Two-sided bounds for a Dirac particle in the Hulthén potential

In the continuum in three dimensions (ħ = c = 1, unit mass), the radial Dirac equations are G′ + κG/r = (1 + E − V)F and F′ − κF/r = (1 − E + V)G, with V = −0.04/(e^(0.05r) − 1). The less singular solution is taken at r = 0. Bound the lowest level above −1 for κ = −1 (1s1/2), κ = −2 (2p3/2) and κ = 1 (2p1/2). Errors are relative to the binding energy 1 − E.

Bounds are rounded outwards (lower ones down, upper ones up). Errors come from the printed numbers.

Eliminating F shows that Q = ∫[(G′ + κG/r)²/(1 + E − V) + (1 − E + V)G²] dr vanishes on an eigenfunction. Its denominator is positive for E > −1, as V ≤ 0. Completing the square with any guess y(r) for −F/G gives Q ≥ ∫(1 + y²)(L − E)G² dr, where L = V + (1 − y² + y′ − 2κy/r)/(1 + y²). So E ≥ inf L. Since Q falls as E rises, any G with Q < 0 at a trial energy under 1 puts a level below it (Talman's minimax). Averages are taken in G². From a simple start, and with coefficients from convex optimization, each step adds the term that does best and can be rounded and proved in interval arithmetic, with near ties going to the shorter formula. A few of the others, picked by rank, are compared with it, using unrounded and uncertified optima. The tables give L at a few radii, the lower bound's error, and the time to round and prove it. Errors are measured from the middle of a validated node count's interval.

Take κ = −1 (1s1/2). As V ≥ −0.8/r, E ≥ √(1 − 0.8²) ≥ 0.600 (5.2%).
1. With y = 0.5, L = V + (0.75 + 1/r)/1.25 ≥ 0.6, tightest at r = ∞.
2. Adding 1/(5 + r) removes 90% of the error. That gain would be 99% as large with e^(−0.2r) and 22% with r/√(0.04 + r²). With y = 0.486 + 0.08/(5 + r), y′ + 2y/r = 0.972/r + 0.08(10 + r)/(r(5 + r)²) and L ≥ 0.6178, tightest at r ≈ 0.68 and ∞.
3. Adding r e^(−0.2r) removes 96% of the error. That gain would be 96% as large with r/(25 + r²) and 37% with e^(−0.2r). With y = 0.4845 + 0.0775/(5 + r) + 0.00293r e^(−0.2r), y′ + 2y/r = 0.969/r + 0.0775(10 + r)/(r(5 + r)²) + 0.000586(15 − r)e^(−0.2r) and L ≥ 0.6197, tightest at r ≈ 0 and 1.3.
4. Adding r/(4 + r²) removes 52% of the error. That gain would be 93% as large with r/√(4 + r²) and 23% with r/(0.5 + r). With y = 0.4845 + 0.0775/(5 + r) + 0.0033r e^(−0.2r) − 0.00136r/(4 + r²), y′ + 2y/r = 0.969/r + 0.0775(10 + r)/(r(5 + r)²) + 0.00066(15 − r)e^(−0.2r) − 0.00136(12 + r²)/(4 + r²)² and L ≥ 0.619737, tightest at r ≈ 0.33 and 2.1.
A node count gives 0.61977082 < E < 0.61977083.
step | L(0.1) | L(0.5) | L(1.2) | L(2.3) | L(4) | error | time
1 | 0.620 | 0.620 | 0.620 | 0.620 | 0.619 | 5.2% | 20 ms
2 | 0.6315 | 0.6182 | 0.6187 | 0.6210 | 0.6238 | 0.52% | 0.1 s
3 | 0.619712 | 0.619722 | 0.619701 | 0.619795 | 0.620464 | 0.019% | 0.3 s
4 | 0.619746 | 0.619742 | 0.619760 | 0.619739 | 0.620116 | 0.0089% | 0.4 s
G = r e^(−1.1r) has ⟨V⟩ ≈ −0.86023 and ⟨1.1²/(1.65 − V)⟩ ≈ 0.50980, whose sum is below −0.35, so E ≤ 0.65 (8.0%). G = r^0.6 e^(−0.8r) has ⟨V⟩ ≈ −1.0468957832 and ⟨(0.4/r + 0.8)²/(1.619771 − V)⟩ ≈ 0.6666666402, whose sum is below −0.380229, so E ≤ 0.619771 (0.000046%). The Schrödinger equation gives about 0.6997, rest mass included, which these bounds exclude even without the node count.

Take κ = −2 (2p3/2). As V ≥ −0.8/r, E ≥ √(1 − (0.8/2)²) ≥ 0.9165 (30%).
1. With y = 0.21, L = V + (0.9559 + 0.84/r)/1.0441 ≥ 0.9155, tightest at r = ∞.
2. Adding r/(20 + r) removes 96% of the error. That gain would be 99% as large with e^(−0.05r). With y = 0.213 − 0.03r/(20 + r), y′ + 4y/r = 0.852/r − 0.12(25 + r)/(20 + r)² and L ≥ 0.93476, tightest at r ≈ 4.1.
3. Adding r e^(−0.05r) removes 99% of the error. That gain would be 99% as large with e^(−0.1r). With y = 0.20876 − 0.0263r/(20 + r) + 0.001055r e^(−0.05r), y′ + 4y/r = 0.83504/r − 0.1052(25 + r)/(20 + r)² + 0.00005275(100 − r)e^(−0.05r) and L ≥ 0.9355324, tightest at r ≈ 2.2 and 6.7.
A node count gives 0.935541732 < E < 0.935541733.
step | L(1) | L(3.2) | L(5.5) | L(8.6) | L(10) | error | time
1 | 0.9399 | 0.9364 | 0.9354 | 0.9346 | 0.9343 | 31% | 30 ms
2 | 0.94287 | 0.93496 | 0.93498 | 0.93604 | 0.93653 | 1.2% | 0.1 s
3 | 0.9355669 | 0.9355353 | 0.9355339 | 0.9355392 | 0.9355557 | 0.014% | 0.2 s
G = r² e^(−0.43r) has ⟨V⟩ ≈ −0.1529667 and ⟨0.43²/(1.93574 − V)⟩ ≈ 0.0886995, whose sum is below −0.06426, so E ≤ 0.93574 (0.31%). G = r^1.83 e^(−0.397r) has ⟨V⟩ ≈ −0.1545276603 and ⟨(0.17/r + 0.397)²/(1.9355421 − V)⟩ ≈ 0.0900697119, whose sum is below −0.0644579, so E ≤ 0.9355421 (0.00057%).

Take κ = 1 (2p1/2).
1. With y = −1.3 + 1.538r/(1 + r), y′ − 2y/r = 2.6/r − 1.538(1 + 2r)/(1 + r)² and L ≥ 0.8925, tightest at r ≈ 1.7 and ∞.
2. Adding 1/(2 + r) removes 88% of the error. That gain would be 91% as large with r/(5 + r). With y = −2.4 + 2.615r/(1 + r) + 1.39/(2 + r), y′ − 2y/r = 4.8/r − 2.615(1 + 2r)/(1 + r)² − 1.39(4 + 3r)/(r(2 + r)²) and L ≥ 0.9112, tightest at r ≈ 4.4.
3. Adding e^(−r) removes 72% of the error. That gain would be 90% as large with r/√(0.25 + r²). With y = −3.5 + 3.698r/(1 + r) + 2.741/(2 + r) + 0.244e^(−r), y′ − 2y/r = 7/r − 3.698(1 + 2r)/(1 + r)² − 2.741(4 + 3r)/(r(2 + r)²) − 0.244(2 + r)e^(−r)/r and L ≥ 0.91301, tightest at r ≈ 2.1 and 5.5.
A node count gives 0.913729 < E < 0.913730.
step | L(0.5) | L(1.9) | L(3.8) | L(6.6) | L(10) | error | time
1 | 1.0207 | 0.8931 | 0.9047 | 0.9110 | 0.9124 | 25% | 0.1 s
2 | 0.9303 | 0.9133 | 0.9114 | 0.9122 | 0.9145 | 2.9% | 0.2 s
3 | 0.91324 | 0.91309 | 0.91333 | 0.91321 | 0.91570 | 0.83% | 0.5 s
G = r² e^(−0.56r) has ⟨V⟩ ≈ −0.204743 and ⟨(3/r − 0.56)²/(1.9211 − V)⟩ ≈ 0.125800, whose sum is below −0.0789, so E ≤ 0.9211 (8.5%). G = r^1.14 e^(−0.367r) has ⟨V⟩ ≈ −0.2382873 and ⟨(2.14/r − 0.367)²/(1.91443 − V)⟩ ≈ 0.1527113, whose sum is below −0.08557, so E ≤ 0.91443 (0.81%).

Without the node counts, the best bounds above put E(−2) − E(−1) between 0.315761 and 0.315806, and E(1) − E(−2) between −0.0226 and −0.0211, which fixes the sign of this spin–orbit splitting.